Bounds on ground-state correlations in the t–J model on the chain at n = 5/6

Spin-½ electrons move on an infinite one-dimensional lattice, and the operators c are projected so that no site is doubly occupied. The bonds are j–(j+1). Each site has two bonds.

  H = Σ_bonds [−t T_ij + J(S_i·S_j − (1/4) n_i n_j)],

with T_ij = Σ_σ (c†_iσ c_jσ + h.c.), n_i = n_i↑ + n_i↓ and S_i the spin at i. Here t = 1 and J = 1.5. There are n = 5/6 electrons per site, and e is the ground-state energy per site. What can be proved about ⟨S_0·S_1⟩ and ⟨T_01⟩ and about other local means, in any ground state averaged over the translations and point symmetries of H?

Bounds and proved ranges are rounded outwards (lower ends down, upper ends up), and a tiny safety margin can shift even round values. Percentages and ratios come from the printed numbers.

Averaging also over spin rotations changes none of the means bounded here. The state's expectation values (moments) have the given density, and obey four more kinds of constraint. Minimizing and maximizing a mean over all symmetric moments that do so is a semidefinite program, whose dual certifies the range.

Positivity: ⟨O†O⟩ ≥ 0 for every O on one bond, and for all linear combinations of the following. Operators are taken from windows: those of radius 0 to 9, counted in bonds, around the sites 0 1 2 3 4 5 hold 6, 8, 10, 12, …, 22 and 24 sites. The largest supplies c_i. That of radius 6 supplies S_i; n_i; c†_i c_j; c_i c_j; ñ_i c_j; S_i c_j; S_i S_j. Here a pair i, j is a bond; ñ_i = n_i − 2/3. Adjoints and all spin components are included. Positivity is also imposed for all O on the sites 0 1 2 3 4. These involve 750 moments and give e ≥ −1.0473.

Energy: a ground state lies below every trial state. Uncorrelated sites, filled at random, have energy −25/96. A Fermi sea with one fixed spin direction on each site in a quadrupled cell (a net spin of 0.11 per site, densities that differ by up to 0.39 on equivalent sites) gives e ≤ −0.5762. Matrix-product states of bond dimension 16, 40 and 100 give e ≤ −1.0291, −1.0306 and −1.0309. So the moments' energy is held below −1.0309.

Stationarity: ⟨[H, O]⟩ = 0 for every number-conserving O. A search among O of low degree gave four independent equations with no new moments, raising the bound to −1.0468.

Stability: the state is a ground state of H − μN for some chemical potential μ, so ⟨O†[H − μN, O]⟩ ≥ 0. This is imposed for linear combinations of one-site operators from the window of radius 6. Since μ is unknown, they have to conserve N. For Hermitian O it is the sum rule ⟨[O, [H, O]]⟩ ≥ 0:
  O = n_0 gives 2⟨T_01⟩ ≥ 0;
  O = Sᶻ_0 gives 0.5⟨T_01⟩ − 2⟨S_0·S_1⟩ ≥ 0.

The table has the proved ranges as constraints are added, and then as some are weakened again.
constraints | ⟨S_0·S_1⟩ | ⟨T_01⟩ | seconds
single bonds and energy | −0.6251 to −0.2983 | −0.1253 to 0.3334 | <0.1
positivity and energy | −0.3311 to −0.3052 | 0.2801 to 0.3224 | 10
+ stationarity | −0.3269 to −0.3090 | 0.2830 to 0.3166 | 9
+ stability | −0.3269 to −0.3090 | 0.2830 to 0.3166 | 8
all four, with the mean-field ceiling −0.5762 | −0.3746 to −0.0031 | −0.0001 to 0.3209 | 7
no energy ceiling | −0.3746 to 0.0805 | −0.0001 to 0.3217 | 6
no energy ceiling and no stability | −0.3746 to 0.2084 | −0.3219 to 0.3220 | 7
For ⟨S_0·S_1⟩, stationarity narrows the range by 31%. With no ceiling it is 25 times as wide, and there stability cuts 22% of the range. For ⟨T_01⟩, stationarity narrows the range by 21%. With no ceiling it is 9.6 times as wide, and there stability cuts 50% of the range.

With all constraints, the proved ranges are these, beside uncertified values.
mean | bonds apart | proved range | best trial state | mean field
⟨T_01⟩ | 1 | 0.2830 to 0.3166 | 0.3064 | 0.1525
⟨T_02⟩ | 2 | 0.117 to 0.202 | 0.166 | −0.069
⟨T_03⟩ | 3 | −0.217 to −0.028 | −0.105 | 0.000
⟨T_04⟩ | 4 | −0.226 to 0.083 | −0.103 | 0.000
⟨S_0·S_1⟩ | 1 | −0.3269 to −0.3090 | −0.3151 | −0.1158
⟨S_0·S_2⟩ | 2 | 0.009 to 0.086 | 0.051 | 0.102
⟨S_0·S_3⟩ | 3 | −0.103 to 0.041 | −0.023 | −0.117
⟨S_0·S_4⟩ | 4 | −0.173 to 0.107 | −0.016 | 0.179
⟨n_0 n_1⟩ | 1 | 0.666 to 0.688 | 0.672 | 0.667
⟨n_0 n_2⟩ | 2 | 0.666 to 0.695 | 0.677 | 0.671
⟨n_0 n_3⟩ | 3 | 0.666 to 0.710 | 0.684 | 0.694
⟨n_0 n_4⟩ | 4 | 0.666 to 0.730 | 0.688 | 0.714

The sign of the spin correlation is antiferromagnetic for ⟨S_0·S_1⟩, and ferromagnetic for ⟨S_0·S_2⟩, and left open for ⟨S_0·S_3⟩ and ⟨S_0·S_4⟩. The ranges exclude the mean-field value of 7 of these means. The energy itself is known to 2.1% of the 0.7705 gained over the uncorrelated sites: −1.0468 ≤ e ≤ −1.0309.